Masses 1, 2 and 5 with charges 2, 1 and 3 in a 3D trap, at coupling 0.2

In the 3D continuum (ħ = 1), with no exchange symmetry imposed,
H = p₁²/2 + p₂²/4 + p₃²/10 + r₁² + r₂²/2 + 3r₃²/2 + 0.4/r₁₂ + 1.2/r₁₃ + 0.6/r₂₃.
Bound the lowest energy E.

Final and intermediate bounds are rounded outwards (lower ones down, upper ones up), with their coefficients rounded in the safe direction. Gaps come from the printed bounds.

1. No repulsion. Dropping the positive repulsion leaves independent oscillators, so E ≥ (3/2)(√2 + √2/2 + √15/5) ≥ 4.343.

2. Tangents. By convexity in r², g/r ≥ 3g/(2d) − gr²/(2d³):
d = 1.6: 0.4/r₁₂ ≥ 0.375 − 0.098r₁₂²/2
d = 1.4: 1.2/r₁₃ ≥ 1.2857 − 0.438r₁₃²/2
d = 1.4: 0.6/r₂₃ ≥ 0.6428 − 0.219r₂₃²/2
The potential is then at least 2.3035 + Σ Kᵢⱼrᵢ·rⱼ/2, with K = [1.464, 0.098, 0.438; 0.098, 0.683, 0.219; 0.438, 0.219, 2.343].

3. A sum of squares. For symmetric B and the mass matrix M, Σ ‖(∇ⱼ + (Br)ⱼ)ψ‖²/(2mⱼ) ≥ 0 says that the kinetic energy plus r·BM⁻¹Br/2 is at least (3/2)Σ Bᵢᵢ/mᵢ. B = [1.2, 0.05, 0.23; 0.05, 1.15, 0.17; 0.23, 0.17, 3.36] leaves
K − BM⁻¹B = [0.01217, 0.00143, 0.00319; 0.00143, 0.01347, −0.00449; 0.00319, −0.00449, 0.01773],
which is diagonally dominant, hence nonnegative. Dropping it, E ≥ 2.3035 + (3/2)(1.2 + 1.15/2 + 3.36/5) = 5.974.

4. A Gaussian trial state. In exp(−r·Cr/20), ⟨pᵢ²⟩ = 0.15Cᵢᵢ, and each Cartesian component has the covariance 5C⁻¹. A component of rᵢⱼ has the variance σ² = 5(C⁻¹ᵢᵢ + C⁻¹ⱼⱼ − 2C⁻¹ᵢⱼ), and ⟨1/rᵢⱼ⟩ = √(2/π)/σ. Take C = [11, 1, 3; 1, 11, 2; 3, 2, 32], whose leading minors are 11, 120, 3709, with C⁻¹ = [348, −26, −31; −26, 343, −19; −31, −19, 120]/3709.
Kinetic energy: 0.075(11 + 11/2 + 32/5) = 1.7175
Trap: (15/2)(2·348 + 343 + 3·120)/3709 ≤ 2.8290
Repulsion: √(1483.6/π)·(0.4/√743 + 1.2/√530 + 0.6/√501) ≤ 2.0342
So E ≤ 1.7175 + 2.8290 + 2.0342 ≤ 6.581.

Result: 5.974 ≤ E ≤ 6.581. The gap is 27.1% of the trial energy's rise above step 1, 2.238.

Second case. With no exchange symmetry imposed,
H = p₁²/2 + p₂²/4 + p₃²/10 + r₁² + r₂²/2 + 3r₃²/2 + 1/r₁₂ + 3/r₁₃ + 1.5/r₂₃.

1. No repulsion. As in the last case.

2. Tangents. By convexity in r², g/r ≥ 3g/(2d) − gr²/(2d³):
d = 2: 1/r₁₂ ≥ 0.75 − 0.125r₁₂²/2
d = 1.6: 3/r₁₃ ≥ 2.8125 − 0.733r₁₃²/2
d = 1.6: 1.5/r₂₃ ≥ 1.4062 − 0.367r₂₃²/2
The potential is then at least 4.9687 + Σ Kᵢⱼrᵢ·rⱼ/2, with K = [1.142, 0.125, 0.733; 0.125, 0.508, 0.367; 0.733, 0.367, 1.9].

3. A sum of squares. B = [1.04, 0.06, 0.45; 0.06, 0.97, 0.32; 0.45, 0.32, 2.86] leaves
K − BM⁻¹B = [0.0181, 0.0047, −0.002; 0.0047, 0.01347, 0.00176; −0.002, 0.00176, 0.01038],
which is diagonally dominant, hence nonnegative. Dropping it, E ≥ 4.9687 + (3/2)(1.04 + 0.97/2 + 2.86/5) ≥ 8.114.

4. A Gaussian trial state. Take C = [10, 1, 5; 1, 9, 4; 5, 4, 27], whose leading minors are 10, 89, 2058, with C⁻¹ = [227, −7, −41; −7, 245, −35; −41, −35, 89]/2058.
Kinetic energy: 0.075(10 + 9/2 + 27/5) = 1.4925
Trap: (15/2)(2·227 + 245 + 3·89)/2058 ≤ 3.5205
Repulsion: √(823.2/π)·(1/√486 + 3/√398 + 1.5/√404) ≤ 4.3766
So E ≤ 1.4925 + 3.5205 + 4.3766 ≤ 9.390.

Result: 8.114 ≤ E ≤ 9.390. The gap is 25.3% of the trial energy's rise above step 1, 5.047.

Third case. With no exchange symmetry imposed,
H = p₁²/2 + p₂²/4 + p₃²/10 + r₁² + r₂²/2 + 3r₃²/2 + 2/r₁₂ + 6/r₁₃ + 3/r₂₃.

1. No repulsion. Dropping the positive repulsion leaves independent oscillators, so E ≥ (3/2)(√2 + √2/2 + √15/5) ≥ 4.34.

2. Tangents. By convexity in r², g/r ≥ 3g/(2d) − gr²/(2d³):
d = 2: 2/r₁₂ ≥ 1.5 − 0.25r₁₂²/2
d = 1.9: 6/r₁₃ ≥ 4.736 − 0.875r₁₃²/2
d = 2: 3/r₂₃ ≥ 2.25 − 0.375r₂₃²/2
The potential is then at least 8.486 + Σ Kᵢⱼrᵢ·rⱼ/2, with K = [0.875, 0.25, 0.875; 0.25, 0.375, 0.375; 0.875, 0.375, 1.75].

3. A sum of squares. B = [0.88, 0.17, 0.61; 0.17, 0.8, 0.3; 0.61, 0.3, 2.57] leaves
K − BM⁻¹B = [0.01173, −0.0042, −0.00084; −0.0042, 0.0081, −0.0029; −0.00084, −0.0029, 0.01192],
which is diagonally dominant, hence nonnegative. Dropping it, E ≥ 8.486 + (3/2)(0.88 + 0.8/2 + 2.57/5) ≥ 11.17.

4. A Gaussian trial state. Take C = [9, 2, 7; 2, 7, 4; 7, 4, 23], whose leading minors are 9, 59, 982, with C⁻¹ = [145, −18, −41; −18, 158, −22; −41, −22, 59]/982.
Kinetic energy: 0.075(9 + 7/2 + 23/5) ≤ 1.283
Trap: (15/2)(2·145 + 158 + 3·59)/982 ≤ 4.774
Repulsion: √(392.8/π)·(2/√339 + 6/√286 + 3/√261) ≤ 7.259
So E ≤ 1.283 + 4.774 + 7.259 ≤ 13.32.

Result: 11.17 ≤ E ≤ 13.32. The gap is 23.9% of the trial energy's rise above step 1, 8.98.